A local average in the hard-core lattice gas on a three-dimensional net with coordination 4 and 5

The infinite net has sites A, B and C in each cell (x,y,z). The bonds are A–B, A–B(1,0,0), A–C, A–C(0,1,0), A–C(0,0,−1), B–C, B–C(−1,0,0) and their translates, where a bare letter means cell 0. Each site holds n = 0 or 1 particles. The Boltzmann weight has a factor (1 − nᵢnⱼ) for each bond and (2/3)^nᵢ for each site. Bound ⟨nᵢ⟩ on site B, averaged over the lattice's symmetries, in any periodic Gibbs state.

Bounds are rounded outwards (lower ones down, upper ones up), and the gaps between them come from the printed numbers.

Averaging over lattice symmetries keeps a state Gibbs. In a Gibbs state any finite set of free sites has Boltzmann probabilities given its boundary (the Dobrushin–Lanford–Ruelle equations), but the boundary's distribution is unknown. So any quantity's average lies between its least and greatest conditional mean, and terms that average to zero by symmetry may be added to it first. The tables give these conditional means, with one boundary state for each distinct row of means, and in each ⟨X⟩ is the wanted average. Boundary states that break an exclusion, or leave the free sites no allowed state, cannot occur and are left out.

Let site 0 = B be free, with the boundary 1 = A, 2 = A(−1,0,0), 3 = C, 4 = C(−1,0,0). Take X = n₀.
boundary | odds 0:1 | X
0000 | 3:2 | 2/5
0001 | 1:0 | 0
X is least at 0001, so ⟨X⟩ ≥ 0. X is greatest at 0000, so ⟨X⟩ ≤ 2/5.

Let sites 0 = A, 1 = B and 2 = C be free, with the boundary 3 = B(1,0,0), 4 = C(0,1,0), 5 = C(0,0,−1), 6 = A(−1,0,0), 7 = C(−1,0,0), 8 = A(0,−1,0), 9 = A(0,0,1). Take X = n₁, Y = (n₀ + n₂)/2, V = (n₆ + n₇)/2 and W = (n₄ + n₅ + n₈ + n₉)/4. By symmetry ⟨Y⟩ = ⟨V⟩ and ⟨Y⟩ = ⟨W⟩.
boundary | odds 000:001:010:100 | X | Y | V | W | X − (1/2)(Y − V) + (1/13)(Y − W) | X − (1/3)(Y − V) + (Y − W)
0000000 | 3:2:2:2 | 2/9 | 2/9 | 0 | 0 | 0.128 | 0.370
0000001 | 3:0:2:2 | 2/7 | 1/7 | 0 | 1/4 | 0.206 | 0.131
0000011 | 3:0:2:2 | 2/7 | 1/7 | 0 | 1/2 | 0.187 | −0.119
0000100 | 3:2:0:2 | 0 | 2/7 | 1/2 | 0 | 0.129 | 0.357
0000101 | 3:0:0:2 | 0 | 1/5 | 1/2 | 1/4 | 0.146 | 0.050
0000111 | 3:0:0:2 | 0 | 1/5 | 1/2 | 1/2 | 33/260 | −0.200
0010001 | 3:0:2:0 | 2/5 | 0 | 0 | 1/2 | 0.362 | −0.100
0010011 | 3:0:2:0 | 2/5 | 0 | 0 | 3/4 | 0.342 | −0.350
0010101 | 1:0:0:0 | 0 | 0 | 1/2 | 1/2 | 0.212 | −0.333
0010111 | 1:0:0:0 | 0 | 0 | 1/2 | 3/4 | 0.192 | −0.583
0110011 | 3:0:2:0 | 2/5 | 0 | 0 | 1 | 0.323 | −0.600
0110111 | 1:0:0:0 | 0 | 0 | 1/2 | 1 | 0.173 | −0.833
1000000 | 3:0:2:0 | 2/5 | 0 | 0 | 0 | 0.400 | 2/5
1000001 | 3:0:2:0 | 2/5 | 0 | 0 | 1/4 | 0.381 | 0.150
1000100 | 1:0:0:0 | 0 | 0 | 1/2 | 0 | 0.250 | 0.167
1000101 | 1:0:0:0 | 0 | 0 | 1/2 | 1/4 | 0.231 | −0.083
X − (1/2)(Y − V) + (1/13)(Y − W) is least at 0000111, so ⟨X⟩ ≥ 33/260. X − (1/3)(Y − V) + (Y − W) is greatest at 1000000, so ⟨X⟩ ≤ 2/5.

Let sites 0 = A, 1 = B and 2 = B(1,0,0) be free, with the boundary 3 = C, 4 = C(0,1,0), 5 = C(0,0,−1), 6 = A(−1,0,0), 7 = C(−1,0,0), 8 = A(1,0,0), 9 = C(1,0,0). Take X = (n₁ + n₂)/2, Y = n₃, V = (n₄ + n₅)/2 and W = n₀. By symmetry ⟨Y⟩ = ⟨V⟩ and ⟨W⟩ = ⟨V⟩.
boundary | odds 000:001:010:011:100 | X | Y | V | W | X + (3/10)(Y − V) − (2/19)(W − V)
0000000 | 9:6:6:4:6 | 10/31 | 0 | 0 | 6/31 | 0.302
0000001 | 3:0:2:0:2 | 1/7 | 0 | 0 | 2/7 | 0.113
0000101 | 3:0:0:0:2 | 0 | 0 | 0 | 2/5 | −0.042
0010000 | 9:6:6:4:0 | 2/5 | 0 | 1/2 | 0 | 23/76
0010001 | 3:0:2:0:0 | 1/5 | 0 | 1/2 | 0 | 0.103
0010101 | 1:0:0:0:0 | 0 | 0 | 1/2 | 0 | −0.097
0110000 | 9:6:6:4:0 | 2/5 | 0 | 1 | 0 | 0.205
0110001 | 3:0:2:0:0 | 1/5 | 0 | 1 | 0 | 0.005
0110101 | 1:0:0:0:0 | 0 | 0 | 1 | 0 | −0.195
1000000 | 1:0:0:0:0 | 0 | 1 | 0 | 0 | 0.300
1010000 | 1:0:0:0:0 | 0 | 1 | 1/2 | 0 | 0.203
1110000 | 1:0:0:0:0 | 0 | 1 | 1 | 0 | 0.105
X is least at 0000101, 0010101 and four other rows, so ⟨X⟩ ≥ 0. X + (3/10)(Y − V) − (2/19)(W − V) is greatest at 0010000, so ⟨X⟩ ≤ 23/76.

Using every such identity gives a linear program for the boundary states' probabilities. Each row below adds one set of free sites, which replaces any that it contains. Gaps are relative to |⟨nᵢ⟩|, which is 0.205 at the last row's midpoint.
region added | unknowns | ⟨nᵢ⟩ ≥ | ⟨nᵢ⟩ ≤ | gap | time
each single site | 16 | 0.000 | 0.359 | 175% | 0.01 s
A, B | 27 | 0.127 | 0.228 | 49% | 0.01 s
A, C | 48 | 0.145 | 0.228 | 40% | 0.02 s
C(0,0,−1), A | 87 | 0.153 | 0.228 | 37% | 0.03 s
A, B, B(1,0,0) | 96 | 0.177 | 0.228 | 25% | 0.03 s
A, B, C | 109 | 0.184 | 0.228 | 21% | 0.04 s
A, B, C, B(1,0,0) | 73 | 0.184 | 0.228 | 21% | 0.02 s
A, B, A(1,0,0), B(1,0,0), B(2,0,0) | 265 | 0.186 | 0.220 | 17% | 0.09 s
A, B, C, A(1,0,0), B(1,0,0), B(2,0,0) | 687 | 0.189 | 0.220 | 15% | 0.8 s
A, B, C, A(1,0,0), B(1,0,0), C(1,0,0), B(2,0,0) | 373 | 0.189 | 0.220 | 15% | 0.1 s

In row 8, the range is [0.000, 0.401] from one region and its own symmetries alone, [0.169, 0.228] with identities between single sites and [0.186, 0.222] with those between pairs. Using translations as the only lattice symmetry gives [0.185, 0.221]. With the weight (2/3)^(nᵢ) changed to w^(nᵢ), row 8 gives [0.140, 0.152] at w = 1/3, [0.167, 0.190] at w = 1/2, [0.197, 0.241] at w = 4/5 and [0.202, 0.251] at w = 7/8.